Moment hierarchy for the mixed-field Ising antiferromagnet on the pyrochlore lattice, g = 6, h = 2

Spins 1/2 with Pauli matrices X, Y, Z sit on the infinite pyrochlore lattice (corner-sharing tetrahedra). Its 3D cell has four sites (A1 to A4), and A2(0,0,−1) is A2 shifted by (0,0,−1) cells. Each cell's twelve bonds are equivalent, with J = 1: A1–A2, A1–A2(0,0,−1), A1–A3, A1–A3(1,0,0), A1–A4, A1–A4(0,1,0), A2–A3, A2–A3(1,0,1), A2–A4, A2–A4(0,1,1), A3–A4, A3–A4(−1,1,0).
H = Σ J ZᵢZⱼ − h Σ Xᵢ − g Σ Zᵢ counts each bond once, with g = 6 and h = 2. Bound the ground-state energy per site, e.

Bounds and proved ranges are rounded outwards (lower ends down, upper ends up). Gaps and percentages come from the printed numbers.

Let z be the mean of ⟨ZZ⟩ over the bonds, x that of ⟨X⟩ over the sites and m that of ⟨Z⟩ over the sites. Then e = 3z − 2x − 6m. Squares give a first bound. Products are symmetrized, so that anticommuting strings cancel, and a string outside H is bounded by ±1.
Call A1 site 0 and A2, A3, A4, A2(0,0,−1), A3(1,0,0), A4(0,1,0) sites 1 to 6, with T₁ = Z₀Z₁+Z₀Z₂+Z₀Z₃+Z₀Z₄+Z₀Z₅+Z₀Z₆, T₂ = X₀ and T₃ = Z₀. For V = −0.95 − 0.14 T₁ + 0.62 T₂ + T₃,
  0 ≤ V² = 0.9025 + 0.266 T₁ − 1.178 T₂ − 1.9 T₃ + 0.0196 T₁² − 0.1736 T₁T₂ − 0.28 T₁T₃ + 0.3844 T₂² + 1.24 T₂T₃ + T₃².
On average T₁ = 6z, T₂ = x, T₃ = m, T₁² ≤ 24 + 12z, T₁T₂ = 0, T₁T₃ = 6m, T₂² = 1, T₂T₃ = 0 and T₃² = 1, so 1.8312 z − 1.178 x − 3.58 m ≥ −2.7573.
Multiplying by 1.676 gives e ≥ −4.62124 + R, with the remainder R = −0.0691 z − 0.02568 x + 0.00008 m (rounded away from zero). Since z ≤ 1, x ≤ 1 and m ≥ −1, R ≥ −0.09486. So e ≥ −4.7161.

Any state bounds e from above. These repeat a unit along the given cell vectors, perhaps with commuting or disjoint gates on top, so that interval arithmetic can evaluate them on the infinite lattice.
optimized unit | repeated by | e ≤
four unentangled spins | (1,0,0) (0,1,0) (0,0,1) | −4.1594
four spins with 12 commuting gates exp(−iθSᶻSᶻ), one a bond, in local axes | (1,0,0) (0,1,0) (0,0,1) | −4.2169
one 16-site cluster | (1,0,2) (1,0,0) (1,−2,0) | −4.1996
one 16-site cluster joined by four 4-site gates | (1,1,1) (1,−1,1) (1,−1,−1) | −4.2239

The matrix ⟨P†Q⟩ over any list of operators is positive semidefinite in every state. A ground state averaged over symmetries keeps its energy, so entries can be equated under translations and 48 point operations, and many vanish or coincide by spin symmetries and time reversal. Optimizing over the remaining entries, or moments, is a semidefinite program, whose dual certificate is verified in interval arithmetic. The list is centred on A1, with 1 included, and reach is the sum of an operator's sites' distances from the centre, in bonds. For example, with A1, A2, A3, A4 as sites 0 to 3, the matrix's real part includes
P \ Q | Z₀ | Z₁ | Z₂ | Z₃ | iY₀
Z₀ | 1 | z | z | z | x
Z₁ | z | 1 | z | z | 0
Z₂ | z | z | 1 | z | 0
Z₃ | z | z | z | 1 | 0
iY₀ | x | 0 | 0 | 0 | 1

rung | operators added (how many) | moments | e ≥ | relative gap to −4.2239 | uncertified z, x, m | seconds
1 | X, Y, Z to reach 1 (21); H's own bond strings to reach 1 (6) | 20 | −4.2358 | 0.28% | 0.36, 0.72, 0.64 | <0.1
2 | X, Y, Z to reach 2 (75); H's own bond strings to reach 5 (102) | 277 | −4.2324 | 0.20% | 0.37, 0.72, 0.65 | 0.5
3 | other Pauli strings on bonds to reach 2 (96) | 728 | −4.2254 | 0.036% | 0.38, 0.73, 0.65 | 1
4 | H's own bond strings to reach 6 (168); other Pauli strings on bonds to reach 3 (240) | 1693 | −4.2252 | 0.031% | 0.38, 0.73, 0.65 | 9

Starting from rung 3's −4.2254, each group of operators is either dropped or extended by one shell, and the extensions' gains were used to choose rung 4:
operators | e ≥ if dropped | next reach (how many) | moments | e ≥ if extended
X, Y, Z | −4.2295 | 3 (219) | 1109 | −4.2253
H's own bond strings | −4.2256 | 6 (168) | 899 | −4.2254
other Pauli strings on bonds | −4.2324 | 3 (240) | 1474 | −4.2252
Dropping other Pauli strings on bonds costs most, 0.007 or 467% of that rung's gap.

Rung 4 raises the −4.7161 worked out above to −4.2252, with a separate certificate that isn't printed. So −4.2252 ≤ e ≤ −4.2239. Diagonalizing 16 sites with periods (1,1,1) (1,−1,1) (1,−1,−1) gives an uncertified −4.2256, which the lower bound rules out for the infinite lattice. Minimizing and maximizing a mean under rung 3 and e ≤ −4.2239 bounds it too.
symmetry-averaged mean | rung 4, uncertified | best trial state | proved range
z | 0.378 | 0.381 | 0.349 to 0.405
x | 0.731 | 0.732 | 0.715 to 0.746
m | 0.649 | 0.651 | 0.631 to 0.667
ZZ on A1–A2(1,0,0) (2 steps) | 0.427 | not run | 0.403 to 0.451
ZZ on A1–A1(1,0,0) (2 steps) | 0.427 | not run | 0.401 to 0.453
ZZ on A1–A1(1,−1,0) (3 steps) | 0.420 | not run | 0.389 to 0.451
ZZ on A1–A2(1,−1,0) (3 steps) | 0.420 | not run | not run
ZZ on A1–A1(1,1,1) (4 steps) | 0.424 | not run | not run

At other values of g, rung 3 and a state with commuting gates, its repeating unit and angles chosen afresh for each row, give these bounds, beside the rung's uncertified means:
g | e ≥ | e ≤ | relative gap | z | x | m | ZZ on A1–A2(1,0,0)
0 | −2.2573 | −2.2363 | 0.94% | −0.15 | 0.91 | 0.00 | 0.03
2 | −2.4778 | −2.4546 | 0.95% | −0.09 | 0.89 | 0.22 | 0.08
4 | −3.1367 | −3.1154 | 0.68% | 0.09 | 0.83 | 0.44 | 0.21
8 | −5.7060 | −5.7047 | 0.023% | 0.66 | 0.57 | 0.82 | 0.67
10 | −7.4489 | −7.4487 | 0.0027% | 0.83 | 0.41 | 0.91 | 0.83
14 | −11.2440 | −11.2438 | 0.0018% | 0.94 | 0.24 | 0.97 | 0.94